Two qubits with Heisenberg exchange, and one mode with transverse coupling

With Pauli matrices X, Y, Z and an untruncated oscillator a, in units of a's quantum,
H = 0.5Z₁ + Z₂ + 0.25(X₁X₂ + Y₁Y₂ + Z₁Z₂) + a†a + (0.5X₁ + 0.25X₂)(a + a†).
Bound the ground energy E from below, by sums of squares and by constraints on the ground state's moments.

Bounds are rounded outwards (lower ones down, upper ones up). Gaps and percentages come from the printed numbers, unless stated otherwise.

H is real and commutes with Z₁Z₂(−1)^(a†a). A Ritz state with up to 8 quanta gives E ≤ −1.44104400, which is S ≈ 0.191 below the uncoupled level at −1.250. Dropping the square A†A with A = 0.5X₁ + 0.25X₂ + a leaves −0.3125 + 0.5Z₁ + Z₂ + 0.25(Y₁Y₂ + Z₁Z₂), so E ≥ −1.5832, a gap of 0.74 S.

Any other squares A†A may be dropped too, if what remains acts on the qubits alone. Letting A combine a, a† and qubit operators of the same symmetry gives −1.4515, closing 93% of that gap. Further terms in A, the best pair first, with the runners-up in brackets:
Z₁a and Z₁a†: −1.44187, 99% closed (in their place, the pair with Z₁Z₂a would reach about −1.44198 and that with Y₁Y₂a −1.44633).

Pruned and rounded, such a certificate is H = R + Σ Qᵢⱼvᵢ†vⱼ, with Q positive semidefinite and given by its lower triangle:
v = (X₁, iY₁, X₂, iY₂, a, a†),
Q = [0.285; −0.121, 0.101; 0.166, −0.126, 0.281; −0.149, 0.129, −0.279, 0.281; 0.435, −0.071, 0.151, −0.103, 0.944; 0.065, −0.071, 0.099, −0.103, 0, 0.056].
Expanding reproduces H's terms with oscillators, here up to adjoints:
X₁a: 0.435 + 0.065 = 0.5
X₂a: 0.151 + 0.099 = 0.25
a†a: 0.944 + 0.056 = 1
iY₁a: 0.071 − 0.071 = 0
iY₂a: 0.103 − 0.103 = 0
What remains is R = −1.004 + 0.258Z₁ + 0.442Z₂ − 0.082X₁X₂ − 0.008Y₁Y₂ + 0.25Z₁Z₂, whose lowest eigenvalue gives E ≥ −1.459. This short version closes 87% of the first gap.

Allowing every A that is linear in the oscillator is the same as minimizing ⟨H⟩ over moments of degree 2 with all ⟨A†A⟩ ≥ 0, and gives −1.4410476. An eigenstate also has ⟨[H, O]⟩ = 0, which that optimum violates. For example, with shares from unrounded bounds:
[H, X₁X₂a²] = −0.5X₁a − X₂a − 2X₁X₂a² + 2iX₁Y₂a² + iY₁X₂a² has the mean −4.5e-4. Imposed alone, it closes under 1% of what is left.
A ground state has ⟨O†[H, O]⟩ ≥ 0 as well, since O cannot lower its energy. One case limits the fourth moment:
O = a²: ⟨X₁a†²a + 0.5X₂a†²a + 2a†²a²⟩ ≤ 0.

In the table O runs over the products whose commutator fits the degree, and ⟨Oᵢ†[H, Oⱼ]⟩ is a positive matrix.
constraints | moments | lower bound | gap/S | time
degree 2: squares | 27 | −1.4410476 | 1.9e-5 | 9 ms
and [H, O] | 27 | −1.4410453 | 6.8e-6 | 9 ms
and O†[H, O] | 27 | −1.44104469 | 3.6e-6 | 30 ms
degree 4: squares alone | 65 | −1.4410476 | 1.9e-5 | 20 ms
and O†[H, O] for O = a² | 65 | −1.4410460 | 1.0e-5 | 40 ms
and [H, O] | 65 | −1.44104446 | 2.4e-6 | 30 ms
and O†[H, O] | 65 | −1.44104405* | 2.6e-7 | 80 ms
*Proved, but the solver was too inaccurate to tell whether these constraints give more.
Squares of degree 4 alone gain nothing, as their quartic terms cannot cancel. The solver's residuals are bounded with the ground state's ‖aᵏψ‖ ≤ 0.75ᵏ, which follows from taking those powers for O. Maximizing ⟨H⟩ under the last row's constraints gives E ≤ −1.4410439 with no trial state.

With ⟨H⟩ held below the Ritz bound, the sixth row encloses these moments of the equal mixture of ground states:
moment | first row's optimum (uncertified) | proved
⟨Z₁⟩ | −0.779 | [−0.7793, −0.7792]
⟨Z₂⟩ | −0.987 | [−0.9872, −0.9871]
⟨X₁X₂⟩ | 0.115 | [0.1148, 0.1149]
⟨Y₁Y₂⟩ | −0.035 | [−0.0347, −0.0346]
⟨Z₁Z₂⟩ | 0.777 | [0.7766, 0.7767]
⟨X₁a⟩ | −0.381 | [−0.3813, −0.3812]
⟨X₂a⟩ | −0.102 | [−0.1020, −0.1019]
⟨a²⟩ | 0.216 | [0.2161, 0.2162]
⟨a†a⟩ | 0.154 | [0.1537, 0.1538]